Interstitial ordering on the fcc lattice, with a hard core, V₃ and V₄

The infinite fcc lattice consists of the integer points (x, y, z) with x + y + z even, with metric R² = x² + y² + z². Each site has an occupation n = 0 or 1, and H = Σ V nᵢnⱼ, counting each pair once, with couplings labelled by symmetry class. No two particles may form a pair of class 1. The particles model guest atoms in the octahedral holes of an fcc host, ignoring any lower symmetry of the host.

class | R² | example | pairs per site
1 | 2 | (0,0,0) to (1,1,0) | 6
3 | 6 | (0,0,0) to (2,1,1) | 12
4 | 8 | (0,0,0) to (2,2,0) | 6

Bound the least energy per site E₀ at each filling θ from 0 to close packing, for (V₃, V₄) = (−3, 1) and (8, 3).

With spatial averages θ = ⟨n⟩ and P = ⟨nᵢnⱼ⟩, the energy per site is E = 12V₃P₃ + 6V₄P₄. An inequality that holds in every state of a small cluster can be averaged over all the cluster's symmetry images. That makes it a linear constraint on these moments in any configuration, periodic or not. Below, a, b, c, … are the values on a cluster's sites, in order, and brackets give the classes of their pairs. Coexisting domains of two structures attain the chord between their points (θ, E). Kanamori's method proves a chord to be E₀ by writing E minus the chord as a sum of nonnegative terms.

For (−3, 1), E = −36P₃ + 6P₄. A search of periodic cells suggests these structures, with moments (θ, P₃, P₄):
I: the empty lattice; (0, 0, 0); E = 0
II: particles only where 2x + z ≡ 0 mod 5 (5-site cell); (1/5, 1/15, 0); E = −12/5
III: particles only where 2x + z ≡ 0 mod 4 (4-site cell); (1/4, 1/12, 1/12); E = −5/2

On the tetrahedron a (0,−1,−1), b (2,0,0), c (1,1,0), d (1,0,1) [bc, bd, cd excluded; ab, ac, ad in class 3], the integer N = b+c+d−a has ⟨N⟩ = 2θ and ⟨N²⟩ = 4θ − 6P₃, so N(N−1) ≥ 0 gives L₁ = θ − 3P₃ ≥ 0.
Chord I–II is exact, as E + 12θ = 12L₁ + 6P₄ ≥ 0.
On the 6-site cluster a (2,0,0), b (1,1,0), c (0,2,0), d (1,0,1), e (0,1,1), f (0,0,2) [ab, ad, bc, bd, be, ce, de, df, ef excluded; ae, bf, cd in 3; ac, af, cf in 4], N = a+b+c+d+e+f has ⟨N⟩ = 6θ and ⟨N²⟩ = 6θ + 6P₃ + 6P₄, so (N−1)(N−2) ≥ 0 gives L₂ = 1 − 6θ + 3P₃ + 3P₄ ≥ 0.
Chord II–III is exact, as E − (−2θ − 2) = 14L₁ + 2L₂ ≥ 0.
On the regular tetrahedron a (0,0,0), b (1,1,0), c (1,0,1), d (0,1,1) [all pairs excluded], only one particle fits, so L₃ = 1 − 4θ ≥ 0.
Also 1/4 − θ = (1/4)L₃, so III is close-packed.

So at chemical potential μ the ground state has θ = 1/5 for −12 < μ < −2. A linear program at fixed θ also bounds E₀, starting from the range that the one-site moment leaves each term alone (Fréchet's inequalities). The table gives its bound at the θ of II and III as larger clusters are admitted, and the worst gap there, relative to |E| = 5/2 of III.

θ | 1/5 | 1/4 | gap
each term alone (Fréchet) | −36/5 | −9 | 260%
plus L on ≤ 4 sites | −12/5 | −3 | 20%
plus L on ≤ 6 sites | −12/5 | −5/2 | 0

For (8, 3), E = 96P₃ + 18P₄. The candidates are:
I: θ = 0, E = 0
IV: particles only at (0,0,0), with periods (2,0,0), (1,3,0), (1,0,3) (9-site cell); (1/9, 0, 0); E = 0
V: particles only where 3x + z ≡ 0 mod 6 (6-site cell); (1/6, 0, 1/18); E = 1
VI: particles only at (0,0,0), with periods (2,0,0), (0,2,0), (0,0,2) (4-site cell); (1/4, 0, 1/4); E = 9/2

Chord I–IV is exact, as E = 96P₃ + 18P₄ ≥ 0.
On a (0,0,0), b (2,0,0), c (1,1,0), d (0,2,0), e (1,0,1), f (0,1,1), g (2,1,1), k (1,2,1), l (0,0,2), m (1,1,2), o (2,2,2), add these lines, whose means follow the arrows:
  a − (b + c + d + e + f + g + k + l + m + o) → −9θ
  bf + bk + bm + cl + co + de + dg + dm + eo + fo + gl + kl → 12P₃
  2(bd + bl + dl) + bo + do + lo → 9P₄
  cm + ek + fg − (ab + ad + al) → 0, in a further class 2, with R² = 4
Over 71 allowed states the least sum is −1, so L₄ = 1 − 9θ + 12P₃ + 9P₄ ≥ 0.
Chord IV–V is exact, as E − (18θ − 2) = 2L₄ + 72P₃ ≥ 0.
On the centred hexagon a (0,1,−1), b (1,2,−1), c (0,0,0), d (1,1,0), e (2,2,0), f (1,0,1), g (2,1,1) [ab, ac, ad, bd, be, cd, cf, de, df, dg, eg, fg excluded; ae, af, bc, bg, cg, ef in 3; ag, bf, ce in 4], N = a+b+c+d+e+f+g has ⟨N⟩ = 7θ and ⟨N²⟩ = 7θ + 12P₃ + 6P₄, so (N−1)(N−2) ≥ 0 gives L₅ = 1 − 7θ + 6P₃ + 3P₄ ≥ 0.
Chord V–VI is exact, as E − (42θ − 6) = 6L₅ + 60P₃ ≥ 0.
So θ = 1/9 for 0 < μ < 18 and θ = 1/6 for 18 < μ < 42. At θ = 1/4 the linear program's bound, with Fréchet's inequalities always kept, drops from 9/2 to 3 without L₅. No other single L matters there.

The searches whose results were kept took 0.3 s, with candidate clusters and inequalities already listed.